Lower bounds from smaller clusters, for charges (+2, −1, −1, +2, −1) of masses (∞, 3, 3, 1, 1)

Five point charges move in continuous three-dimensional space, with H = Σ pᵢ²/2mᵢ + Σᵢ<ⱼ qᵢqⱼ/rᵢⱼ and ħ = 1. Particles 1 to 5 have charges +2, −1, −1, +2, −1 and masses ∞, 3, 3, 1, 1. E is the bottom of the spectrum, with identical particles symmetric in space. Labels such as 12 name groups of particles. Bound E by splitting H.

Bounds are rounded outwards (lower ones down, upper ones up). Gaps, and percentages of them, come from the printed numbers.

If H is split into pieces, E is at least the sum of their ground energies. An attraction −g/r with kinetic energy νk²/2, where the momentum k is conjugate to the separation, has the ground energy −g²/(2ν). An isolated pair has ν = 1/mᵢ + 1/mⱼ:
attracting pairs | g | ν | energy alone
12, 13 | 2 | 1/3 | −6
15 | 2 | 1 | −2
24, 34 | 2 | 4/3 | −1.5
45 | 2 | 2 | −1

Drop the repulsions (14, 23, 25, 35) and divide each particle's kinetic energy equally among its attractions. Rounded down, the pairs get ν₁₂ = ν₁₃ = 1/6; ν₁₅ = ν₂₄ = ν₃₄ = 0.5; ν₄₅ = 5/6, so E ≥ −½[2 × 4/(1/6) + 3 × 4/0.5 + 4/(5/6)] = −38.400. Better, particle 2 gives all to 12; 3 gives all to 13; 4 gives 0.5 to 24 and 0.5 to 34; 5 gives 0.5 to 15 and 0.5 to 45. Then ν₁₂ = ν₁₃ = 1/3; ν₁₅ = ν₂₄ = ν₃₄ = ν₄₅ = 0.5, and E ≥ −½[2 × 4/(1/3) + 4 × 4/0.5] = −28.000.

Any combination Σcₙpₙ with cⱼ − cᵢ = 1 (and c₁ = 0) is conjugate to the separation of i and j. A semidefinite program picks
k₁₂ = p₂ + 0.017p₃ + 0.208p₄ + 0.048p₅, ν₁₂ = 0.308
k₁₃ = 0.017p₂ + p₃ + 0.208p₄ + 0.048p₅, ν₁₃ = 0.308
k₁₅ = 0.01p₂ + 0.01p₃ + 0.11p₄ + p₅, ν₁₅ = 0.685
k₂₄ = −0.19p₂ + 0.046p₃ + 0.81p₄ + 0.119p₅, ν₂₄ = 0.628
k₃₄ = 0.046p₂ − 0.19p₃ + 0.81p₄ + 0.119p₅, ν₃₄ = 0.628
k₄₅ = −0.022p₂ − 0.022p₃ − 0.408p₄ + 0.592p₅, ν₄₅ = 0.84
To three decimals, Σνk² is 0.333p₂² + 0.333p₃² + 0.999p₄² + 0.999p₅² − 0.001p₄·p₅, and twice the kinetic energy is 0.333p₂² + 0.333p₃² + p₄² + p₅². Unrounded, the latter minus the former is positive semidefinite. So E ≥ −½[2 × 4/0.308 + 4/0.685 + 2 × 4/0.628 + 4/0.84] ≥ −24.658.

A triple can also keep part of a repulsion. Each takes a positive part of the kinetic form, which fixes its three ν (rounded here, with their shares of the isolated values; the rest of each is spent in triples that lack that pair). Its energy is at least inf (hφ)/φ for its Hamiltonian h and any φ > 0 (Barta). Here log φ is a polynomial of 255 terms in compactified distances, and Bernstein expansions verify the infimum. With optimized shares:
123: potential −0.92/r₁₂ − 0.92/r₁₃ + 1/r₂₃, with ν₁₂ = 0.1343 (40%), ν₁₃ = 0.1343 (40%), ν₂₃ = 0.2241 (34%). Its pair 12 alone would have −3.151, and the triple is above −3.1890.
125 (and likewise 135): potential −0.28/r₁₂ − 0.65/r₁₅ + 0.53/r₂₅, with ν₁₂ = 0.04796 (14%), ν₁₅ = 0.24552 (25%), ν₂₅ = 0.21343 (16%). Its pair 15 alone would have −0.8604, and the triple is above −0.8665.
124 (and likewise 134): potential −0.8/r₁₂ − 1.64/r₂₄ + 1.56/r₁₄, with ν₁₂ = 0.1491 (45%), ν₂₄ = 0.6127 (46%), ν₁₄ = 0.1845 (18%). Its pair 24 alone would have −2.195, and the triple is above −2.2150.
245 (and likewise 345): potential −0.36/r₂₄ − 0.5/r₄₅ + 0.47/r₂₅, with ν₂₄ = 0.2244 (17%), ν₄₅ = 0.3646 (18%), ν₂₅ = 0.0188 (1.4%). Its pair 45 alone would have −0.3428, and the triple is above −0.3457.
145: potential −0.7/r₁₅ − 1/r₄₅ + 0.88/r₁₄, with ν₁₅ = 0.4454 (45%), ν₄₅ = 0.7321 (37%), ν₁₄ = 0.0451 (4.5%). Its pair 45 alone would have −0.6830, and the triple is above −0.6965.
No attraction goes to 234. So E ≥ −3.1890 − 2 × 0.8665 − 2 × 2.2150 − 2 × 0.3457 − 0.6965 ≥ −10.740.

From above, the separately calculated fragments 123 + 45 give E ≤ −9.711, which 300 correlated Gaussians don't improve. Relative to that energy:
pieces | E ≥ | gap | seconds
pairs, equal shares | −38.400 | 295% | –
pairs, tuned shares | −28.000 | 188% | –
pairs, mixed momenta | −24.658 | 154% | 0.04
triples | −10.740 | 11% | 120
Thus −10.740 ≤ E ≤ −9.711, from the row for triples. Triples close 93% of the gap that pairs leave.

The rest is uncertified. The triples' own trial energies add up to −10.640, so up to about 9.7% of their gap comes from bounding them, and the rest from the splitting. With the repulsions dropped, the best triples would give about −24.0. The last column is the loss, relative to |E|, of the best splitting without that triple and its copies.
triple | loss without it
123 | 25%
125 (×2) | 9.7%
124 (×2) | 50%
245 (×2) | 6.6%
145 | 7.4%